Sums of squares for the gap of a 6-state chain with a matrix-product ground state

On an infinite chain with the states |0⟩, |1⟩, |2⟩, |3⟩, |4⟩, |5⟩, Ω has amplitudes ⋯A(s₁)A(s₂)⋯, where
A(0) = [[0,0,0], [1,0,0], [0,2,0]]
A(1) = [[0,2,0], [0,0,−1], [0,0,0]]
A(2) = [[2,0,0], [0,1,0], [0,0,−1]]
A(3) = [[3,0,0], [0,2,0], [0,0,1]]
A(4) = [[0,0,0], [0,0,0], [2,0,0]]
A(5) = [[0,0,1], [0,0,0], [0,0,0]]
In H = Σhᵢ, each h projects 2 adjacent sites on the kernel of their density matrix in Ω. Bound the bulk gap Δ.

All bounds are rounded outwards (lower ones down, upper ones up). The percentage width comes from the printed bounds, as does the percentage after “at least”, which is rounded down.

The entries of A(s₁)A(s₂) give the 2-site states that occur in Ω:
(1,1): 2|10⟩ + 4|22⟩ + 6|23⟩ + 6|32⟩ + 9|33⟩ + 2|54⟩
(1,2): 2|12⟩ + 4|13⟩ + 4|21⟩ + 6|31⟩ + 2|50⟩
(1,3): −2|11⟩ + 2|25⟩ + 3|35⟩ − |52⟩ + |53⟩
(2,1): 2|02⟩ + 3|03⟩ − 2|14⟩ + |20⟩ + 2|30⟩
(2,2): 2|01⟩ − 2|10⟩ + |22⟩ + 2|23⟩ + 2|32⟩ + 4|33⟩
(2,3): |05⟩ + |12⟩ − |13⟩ − |21⟩ − 2|31⟩
(3,1): 2|00⟩ − 2|24⟩ + 2|34⟩ + 4|42⟩ + 6|43⟩
(3,2): 2|02⟩ + 4|03⟩ − 2|20⟩ + 2|30⟩ + 4|41⟩
(3,3): −2|01⟩ + |22⟩ − |23⟩ − |32⟩ + |33⟩ + 2|45⟩
They span 9 of 36 dimensions. Products of length 2 span all 3×3 matrices and 3 sites have exactly 9 zero-energy states. So on any longer stretch those differ only by their end indices, and Ω is the infinite chain's only one. The range of h, split into the parts P that it does not mix, is the orthogonal complement, spanned by these vectors:
P₁: |04⟩; |15⟩; |40⟩; |44⟩; |51⟩; |55⟩
P₂: |00⟩ + |24⟩; |00⟩ − |34⟩; |00⟩ + |34⟩ − |42⟩; |24⟩ − |42⟩ + |43⟩
P₃: |23⟩ − |32⟩; |01⟩ + |10⟩ + |45⟩ − |54⟩; 2|01⟩ + |10⟩ + 2|22⟩ − |23⟩ − |32⟩ + |54⟩; |10⟩ − 2|22⟩ − |23⟩ − |32⟩ + 2|33⟩ − |45⟩; |01⟩ − 2|22⟩ + 2|45⟩ + 4|54⟩
P₄: |02⟩ − |30⟩; |02⟩ − |03⟩ − |14⟩ − |20⟩; |03⟩ − |20⟩ − |30⟩ − |41⟩; |02⟩ + 2|14⟩ + |30⟩ − |41⟩
P₅: |13⟩ − |21⟩; |05⟩ − |12⟩ + |50⟩; |05⟩ − |21⟩ + |31⟩ − |50⟩; |13⟩ + |21⟩ − |31⟩ − |50⟩
P₆: |11⟩ + |25⟩; |52⟩ + |53⟩; |11⟩ + |35⟩ + |52⟩; |25⟩ + |52⟩ − |53⟩

The transfer map E(X) = ΣA(s)XA(s)ᵀ is [[13,4,1], [1,5,1], [4,4,2]] on X₁₁,X₂₂,X₃₃, [[8,−2], [2,1]] on X₁₂,X₂₃ (likewise transposed) and 1 on X₁₃ (likewise transposed). From (x − 1)³(x − 5)(x − 14)(x² − 9x + 12)² = 0 its top eigenvalue is λ = 14, with left eigenvector L = diag(8, 4, 1) and right R = diag(13, 2, 5). The next in modulus is 7.37, so the correlation length is 1.56.

One site has density matrix [[60,0,0,0,0,0], [0,84,0,0,0,0], [0,0,429,635,0,0], [0,0,635,973,0,0], [0,0,0,0,52,0], [0,0,0,0,0,40]]/1638. A single mode Σₓe^(ikx)(Oₓ − ⟨O⟩)Ω is orthogonal to Ω, so Δ is at most its energy f/S, where f and S are the Fourier sums over all x of ⟨O₀†HOₓ⟩ and of the connected Cₓ = ⟨O₀†Oₓ⟩. Cₓ and S come from unrounded values. The 9 best distinct bounds from the |s⟩⟨t|, with k the best multiple of π/2 or π/3 for each O:
O | ⟨O⟩ | C₀, C₁, C₂ | f | k | S | Δ ≤
|0⟩⟨0| | 10/273 | 0.0353, 23/24843, 0.000315 | 0.0350 − 0.00884 cos k | 0 | 0.0381 | 0.687
|0⟩⟨2| | 0 | 11/42, 8/1911, 86/40131 | 0.2880 − 0.1306 cos k | 0 | 0.2793 | 0.564
|0⟩⟨3| | 0 | 139/234, 82/5733, 0.00791 | 0.652 − 0.285 cos k | 0 | 0.656 | 0.560
|1⟩⟨1| | 2/39 | 74/1521, 36/8281, 0.00131 | 0.0465 − 0.00683 cos k | 0 | 0.0614 | 0.647
|1⟩⟨2| | 0 | 11/42, 3/637, 0.00203 | 0.230 − 0.138 cos k | 0 | 0.280 | 0.329
|1⟩⟨3| | 0 | 139/234, 106/5733, 0.0108 | 0.520 − 0.304 cos k | 0 | 0.677 | 0.320
|2⟩⟨0| | 0 | 10/273, 8/1911, 86/40131 | 0.04548 − 0.003359 cos k | 0 | 0.05402 | 0.780
|3⟩⟨0| | 0 | 10/273, 82/5733, 0.00791 | 0.034556 + 0.00093485 cos k | 0 | 0.098871 | 0.359
|3⟩⟨1| | 0 | 2/39, 106/5733, 0.0108 | 0.05076 − 0.0009980 cos k | 0 | 0.1344 | 0.371
Optimizing a plane wave of one tensor B that replaces the A's on 1, 2 sites (45, 270 parameters, 0.2 s) gives Δ ≤ 0.0981, 0.0893 at k = 0.

Lower bounds. Let εₘ be the least nonzero level of m consecutive terms with open ends. Terms more than 1 apart commute, so their products are ≥ 0, and ‖h‖ ≤ 1. Squaring the block and adding its translates, as Knabe did, then gives Δ ≥ (mεₘ − 1)/(m − 1), which no length below makes positive. More flexibly, a semidefinite program makes Σᵢⱼhᵢhⱼ/(m − |i − j|) − γΣhᵢ/m + Y⊗1 − 1⊗Y ≥ 0 on the block, where Y acts on the excited states of m − 1 terms, within each class of strings that they connect. Over all translates Y cancels and only distant products are missing, so H² ≥ γH and Δ ≥ γ.
m | largest matrix | εₘ ≥ | unknowns in Y | γ | seconds
2 | 38 | 0.2293 | 61 | fails (≈ −0.25) | 0.09
3 | 196 | 0.1427 | 2678 | 0.0436 | 8

What mattered at m = 3. Each version of that inequality is limited by a worst block state (uncertified), whose products at distance 0, 1, … add up to about the best γ, in units of its energy. With Y = 0 it has 21, 52, 27% of its energy on successive terms, whereas Y forces equal shares.
version | % of its energy in the leading parts of h | products by distance | γ
Y = 0 | P₃: 39, P₄: 22, P₅: 18, P₆: 11, the rest: 10 | 1.000, −1.298, 0.047 | none
no products beyond distance 1 | P₃: 40, P₄: 19, P₅: 16, P₆: 15, the rest: 10 | 1.000, −1.106 | none
full | P₄: 31, P₃: 29, P₅: 21, P₆: 9, the rest: 10 | 1.0000, −1.0281, 0.0717 | 0.0436
The best trial state puts 4, 9, 7, 67, 13, <1% of its energy in P₁, P₂, P₃, P₄, P₅, P₆.

So 0.0436 ≤ Δ ≤ 0.0893, a width of 51% of the upper bound. The level ε₃ exceeds Δ by at least 59%. A ring of 5 sites has gap 0.0934 (uncertified), but these bounds are for the infinite chain.